A two-dimensional donor with Rashba and Dresselhaus couplings, in a Zeeman field

In effective atomic units, H = ½p² + 1.25σ_xp_y − 0.75σ_yp_x − 0.1σ_z − 1/r, with Pauli matrices σ. The Rashba and Dresselhaus constants are 1 and 0.25, with x along [110]. Enclose E, the lowest level with J_z = L_z + σ_z/2 ≡ 1/2 mod 2, in the 2D continuum.

Bounds, including intermediate ones, are rounded outwards (lower ones down, upper ones up), and each ε up to which W ≥ 0 is proved is rounded down. Gaps and percentages come from the printed numbers.

Without the attraction, H₀ has the lowest band ½p² − √((1.25p_y)² + (0.75p_x)² + 0.1²). At its minimum the spin makes an angle with the field whose cosine is 0.064, and the energy is E₀ = −1.25²/2 − 0.1²/3.125 = −0.78445.

Absorbing the coupling into a matrix gauge field costs at most (0.5625 + 1.5625)/2, so the diamagnetic inequality gives E ≥ −2 − 1.0625 − 0.1 = −3.1625. Giving 0.305p² to the attraction puts its lowest level in this sector, n = 1/2, at −2/0.61. Then the band of H₀ − 0.305p² starts at −1.25²/0.78 − 0.39·0.1²/3.125 ≥ −2.005. Together, E ≥ −5.284. From above, the trial function e^(−λr) with n, m, spin = 1/2, 0, ↑ has ⟨H⟩ = 0.5λ² − 2λ − 0.1, and λ = 2 gives E ≤ −2.1.

To prove E ≥ ε, show that H − ε has no negative eigenvalue. For a share t of the kinetic energy, write H − ε = [t(p² + λ²)/2 − 1/r] + W. The bracket is diagonal in the Sturmians, which are Coulomb functions with the common exponent λ and ⟨1/r⟩ = 1. Its entries are tλn − 1, with n = radial nodes + |m| + ½, so only the first few are negative. If W ≥ 0, then W ≥ WP(PWP)⁻¹PW for any projector P (Aronszajn), and with P on a few Sturmians that leaves a finite matrix. For one function φ, with w = ⟨s, Wφ⟩ on each Sturmian s, the determinant changes sign, so that one negative eigenvalue is lifted, if ⟨φ, Wφ⟩ + Σw²/(tλn − 1) < 0. Sturmians left out of a table have w = 0.

Take t = 0.54, λ = 2.5 and ε = −3.39. Then the band of H₀ − 0.27p² starts at −1.25²/0.92 − 0.46·0.1²/3.125 ≥ −1.69985. That is at least ε + tλ²/2 = −1.7025, so W ≥ 0. For the single Sturmian φ with n, m, spin = 1/2, 0, ↑,
  Wφ = [0.575/r + 0.265 + 1.25σ_xp_y − 0.75σ_yp_x − 0.1σ_z]φ.
The table has each operator's element between s and φ at λ = 1. By scaling, w is their sum with the weights 0.265/2.5 = 0.106, 1.25, −0.75 and −0.1/2.5 = −0.04, plus 0.575 for s = φ.
s (n, m, spin) | overlap | σ_xp_y | σ_yp_x | σ_z | w | tλn − 1 | w²/(tλn − 1)
1/2, 0, ↑ | 1/2 | 0 | 0 | 1/2 | 0.6080 | −0.325 | −1.137
3/2, 0, ↑ | −1/2 | 0 | 0 | −1/2 | −0.03300 | 1.025 | 0.0011
3/2, 1, ↓ | 0 | √2/4 | −√2/4 | 0 | 0.7071 | 1.025 | 0.4878
3/2, −1, ↓ | 0 | −√2/4 | −√2/4 | 0 | −0.1768 | 1.025 | 0.03050
The last column and ⟨φ, Wφ⟩ = 0.6080 add up to −0.0096 < 0. That lifts the bracket's only negative entry, so E ≥ −3.39.

A mixture φ = Σ c·s does better, at t = 0.48, λ = 2.5 and ε = −3.07. Then the band of H₀ − 0.24p² starts at −1.25²/1.04 − 0.52·0.1²/3.125 ≥ −1.50407. That covers ε + tλ²/2 = −1.57. With ⟨X⟩ for ⟨s, Xφ⟩ at λ = 2.5,
  w = ⟨s, Wφ⟩ = 1.3·n·c − 0.055⟨1⟩ + 1.25⟨σ_xp_y⟩ − 0.75⟨σ_yp_x⟩ − 0.1⟨σ_z⟩.
s (n, m, spin) | c | ⟨1⟩ | ⟨σ_xp_y⟩ | ⟨σ_yp_x⟩ | ⟨σ_z⟩ | w | tλn − 1 | w²/(tλn − 1)
1/2, 0, ↑ | 20 | 4.0000 | −2.1213 | 1.4142 | 4.0000 | 8.6677 | −0.4 | −187.82
3/2, 0, ↑ | 0 | −4.0000 | 0 | 0 | −4.0000 | 0.62000 | 0.8 | 0.481
3/2, 1, ↓ | −5 | −3.0000 | 7.0711 | −7.0711 | 3.0000 | 4.2572 | 0.8 | 22.655
3/2, −1, ↓ | 1 | 0.60000 | −7.0711 | −7.0711 | −0.60000 | −1.5586 | 0.8 | 3.0365
5/2, 0, ↑ | 0 | 0 | 2.1213 | −1.4142 | 0 | 3.7123 | 2 | 6.8906
5/2, 1, ↓ | 0 | 1.73205 | 0 | 0 | −1.73205 | 0.077942 | 2 | 0.00304
5/2, −1, ↓ | 0 | −0.34641 | 0 | 0 | 0.34641 | −0.015588 | 2 | 1.21e-4
5/2, 2, ↑ | 0 | 0 | −4.3301 | −4.3301 | 0 | −2.1651 | 2 | 2.3438
5/2, −2, ↑ | 0 | 0 | −0.86603 | 0.86603 | 0 | −1.7321 | 2 | 1.50
Here Σ cw = 150.5 and the last column sums to −150.9. Their total is negative, so E ≥ −3.07.

Now P takes all Sturmians with n ≤ N. The upper bound is Rayleigh–Ritz's in the same shells, with its own λ, and both are checked in interval arithmetic.
N | functions | λ | t | lower | upper | gap/binding | seconds, given λ
1/2 | 1 | 2.6 | 0.52 | −3.39 | −2.10 | 0.58 | 0.009
3/2 | 4 | 2.5 | 0.48 | −3.057 | −2.960 | 0.043 | 0.009
5/2 | 9 | 2.5 | 0.48 | −3.0258 | −3.0154 | 0.0046 | 0.009
9/2 | 25 | 2.5 | 0.48 | −3.022761 | −3.022690 | 3.2e-5 | 0.01
13/2 | 49 | 2.5 | 0.48 | −3.02274234 | −3.02274189 | 2.0e-7 | 0.01
The binding energy obeys 2.23829189 ≤ E₀ − E ≤ 2.23829234, and relative gaps use its lower end. The earlier lower bounds fall short of the best upper one by 6.2% (diamagnetic inequality), 101% (shared kinetic energy), 16% (one-function projection) and 2.1% (mixture).

Perturbation theory from −2 adds −0.1 at first order, and −1.0625 (|m| = 1) at second order. Its total, −3.163, is below the best lower bound by 6.3% of the binding energy.

Keeping only the lowest angular momenta, at N = 9/2 and the same λ, with t searched afresh:
max abs(m) | its weight in ψ at N = 13/2 (uncertified) | lower | upper
0 | 0.79807 | −3.37 | −2.09
1 | 0.19386 | −3.038 | −2.994
2 | 0.00733 | −3.0239 | −3.0196
3 | 7.1e-4 | −3.022796 | −3.02260

At N = 9/2 and λ = 2.5, a small t leaves more Sturmians with tλn < 1, and a large t makes W ≥ 0 fail sooner:
t | 1/(tλ) | W ≥ 0 is proved up to ε = | lower
0.05 | 8.00 | −0.982 | none found
0.1 | 4.00 | −1.184 | −3.0241
0.3 | 1.33 | −2.056 | −3.022838
0.48 | 0.833 | −3.005 | −3.022761
0.73 | 0.548 | −5.176 | −5.18

The best Ritz function's moments (uncertified), with the first trial's in brackets, are ⟨1/r⟩ ≈ 4.17 (4.00), ⟨r⟩ ≈ 0.471 (0.500), ⟨σ_xp_y⟩ ≈ −1.11 (0), ⟨σ_yp_x⟩ ≈ 0.497 (0) and ⟨σ_z⟩ ≈ 0.611 (1.00).

Other levels, bounded the same way:
sector | level | lower | upper | level − E ≥ | ≤
J_z ≡ −1/2 mod 2 | 1 | −2.9065 | −2.9063 | 0.1162 | 0.1165

The sector's lowest level of H + gσ_z is concave in g, and its slope is the mean ⟨σ_z⟩. So the chords between lower bounds at ±g and E ≤ −3.02274189 enclose that mean.
g | lower at g | lower at −g | mean ≥ | ≤
0.03 | −3.00454261 | −3.04119137 | 0.6066 | 0.6150
0.003 | −3.02091105 | −3.02457613 | 0.6102 | 0.6115
0.0003 | −3.02255910 | −3.02292561 | 0.6093 | 0.6124